Boundary terms in a cluster bound for the Kondo–Hubbard model on the tetragonal lattice of chains at n = 3/8

Spin-½ electrons move on an infinite three-dimensional lattice. Each site i also has a localized spin ½, labelled i′. The bond vectors, in the lattice basis, are of two types:
  α (chains): (1,0,0), with t = 1
  β (between chains): (0,1,0), (0,0,1), with t = 0.5
Each site has six bonds.

  H = −Σ_bonds t T_ij + Σ_sites [U d_i + J_K S_i·S_i′],

with T_ij = Σ_σ (c†_iσ c_jσ + h.c.), n_i = n_i↑ + n_i↓, d_i = n_i↑ n_i↓ and S_i the spin at i. Here U = 1 and J_K = 0.5. There are n = 3/8 electrons per site, and e is the ground-state energy per site.

Take the cluster 010 100 110 210, with sites numbered 1 to 4 in that order. Sites are named by position, so 100 is the site at (1,0,0). Which equalities between the means of equivalent operators raise its lower bound on e most, starting from equal weights?

Bounds are rounded outwards (lower ones down, upper ones up), and a tiny safety margin can shift even round values. Gaps and percentages come from the printed numbers.

Averaging a ground state over the lattice's symmetries keeps its energy and gives equivalent terms equal means. So if a cluster operator h has the same total coefficient, for each type of term, as one cell of H − μ Σ n_i, then e − 0.375μ = ⟨h⟩, which is at least the lowest level λ of h over all sectors of particle number and Sᶻ. Each bound has its own best μ, and a cluster's means refer to a mixture of the lowest states of h with the right density. The cluster has the bonds α 13 34, β 23. Equal weights give
  h = −0.5(T_13 + T_34) − T_23 + 0.125(S_1·S_1′ + S_2·S_2′ + S_3·S_3′ + S_4·S_4′) + 0.25(d_1 + d_2 + d_3 + d_4) − μ[0.25(n_1 + n_2 + n_3 + n_4)],
and e ≥ −1.8230 at μ ≈ −4.33. The largest sector has 346 states. Some of the means that should agree are (uncertified)
  S_1·S_1′ −0.012, S_2·S_2′ −0.077, S_3·S_3′ −0.165;
  d_1 0.003, d_2 0.049, d_3 0.114;
  n_1 0.131, n_2 0.497, n_3 0.740.

Upper bounds come from trial states. Uncorrelated sites, filled at random so as to minimize just the on-site terms, have energy −9/64. A Fermi sea among frozen local spins (a net spin of 0.04 per site) gives e ≤ −0.8971. Separate rods holding 1/2 of the bonds, in matrix-product states of bond dimension 50, give e ≤ −0.7650. A gap is the distance from a lower bound to −0.8971, relative to the energy −9/64 + 0.8971 ≈ 0.7565 gained over the uncorrelated sites.

If operators F and G are equivalent in the lattice, a multiple of F − G may be added to h, and the best one forces ⟨F⟩ = ⟨G⟩. Below, operators are averaged over the permutations generated by (1 4). We write X_ij = Σ_σ (c†_iσ c_jσ + h.c.) n_i,−σ and S_ij = ½ c†_i σ c_j + h.c. (σ being the Pauli matrices). For the five types of operator whose means disagree most, among simple ones on up to three orbitals, imposing just the most violated relation gives
  n_3 − n_1, with mean 0.609: e ≥ −1.5032;
  X_31 − X_13, with mean 0.168: e ≥ −1.6852;
  S_1·S_1′ − S_3·S_3′, with mean 0.153: e ≥ −1.8128;
  X_32 − X_23, with mean 0.133: e ≥ −1.8069;
  d_3 − d_1, with mean 0.111: e ≥ −1.6852.
Each step below makes such trials and keeps the best, reoptimizing all coefficients. An arrow is a translation, and ~ another symmetry.
step | F | G | their sites | ⟨F⟩, ⟨G⟩ before | both after | lower bound | its rise as a share of the starting gap
1 | n_3 | n_1 | 110 → 010 | 0.740, 0.131 | 0.375 | −1.5032 | 35%
2 | X_31 | X_13 | 110 010 ~ 010 110 | 0.121, 0.103 | 0.116 | −1.5021 | 0.1%
3 | S_3·S_3′ | S_1·S_1′ | 110 → 010 | −0.058, −0.089 | −0.072 | −1.5015 | 0.1%
4 | S_1′·S_13 | S_3′·S_13 | 010 110 ~ 110 010 | −0.104, −0.113 | −0.106 | −1.5012 | 0.03%
5 | n_3 S_1′·S_3′ | n_1 S_1′·S_3′ | 110 010 ~ 010 110 | −0.087, −0.097 | −0.002 | −1.5010 | 0.02%

Steps 2, 4 and 5 bring in operators that h did not contain. Rounded to three decimals, the final certificate, at μ = −3.597, adds to h
  0.984(n_3 − n_1) + 0.096(X_31 − X_13) + 0.124(S_3·S_3′ − S_1·S_1′) + 0.053(S_1′·S_13 − S_3′·S_13) + 0.047(n_3 S_1′·S_3′ − n_1 S_1′·S_3′).
With 0, 1, 2, … electrons the lowest levels are about 0.00, −0.152, −0.152, 0.25, 0.84, 1.54, 2.43, 5.13, 8.19. The proved minimum gives e ≥ −0.1522 − 3.597 × 0.375 ≥ −1.5011. A separate certificate, not shown, has less rounded coefficients, and its own minimum over all particle numbers gives −1.5010.

Optimizing the weights of H's terms imposes 6 relations and gives −1.5014. Whole families (on any orbitals, primed or not) add to that:
family | more relations | lower bound | share of that gap closed
+ n_k S_i·S_j | 9 | −1.5006 | 0.1%
+ S_k·S_ij | 3 | −1.5008 | 0.1%
+ S_i·S_j | 3 | −1.5009 | 0.1%
+ the families on up to two orbitals together | 9 | −1.5009 | 0.1%
+ the families on up to three orbitals together | 30 | −1.5003 | 0.2%
The single families' largest mismatches at the optimized weights are n_3 S_1′·S_3′ −0.055 against n_1 S_1′·S_3′ −0.060; S_2′·S_23 −0.127 against S_3′·S_23 −0.144; S_2′·S_3 −0.054 against S_2·S_3′ −0.070.
The families X_ij, n_i d_j and d_k S_i·S_j, with 15 relations in all, gain next to nothing alone and have no row. The last row took 0.8 s from a warm start, and the five chosen relations reach 99.8% of its gain over their starting point.

The gap 0.6032 of the best bound splits among the terms of H by the difference of their uncertified means:
term | coefficient per site | mean in the bound | in the best trial state | part of the gap
S_i·S_i′ | 0.5 | −0.069 | −0.024 | 0.023
d_i | 1 | 0.026 | 0.033 | 0.007
T_ij on α bonds | −1 | 0.743 | 0.582 | 0.161
T_ij on β bonds | −1 | 0.748 | 0.336 | 0.412

Result: −1.5003 ≤ e ≤ −0.8971, a gap of 80%. The lower bound comes from adding the families on up to three orbitals together, by a separate certificate that is not shown.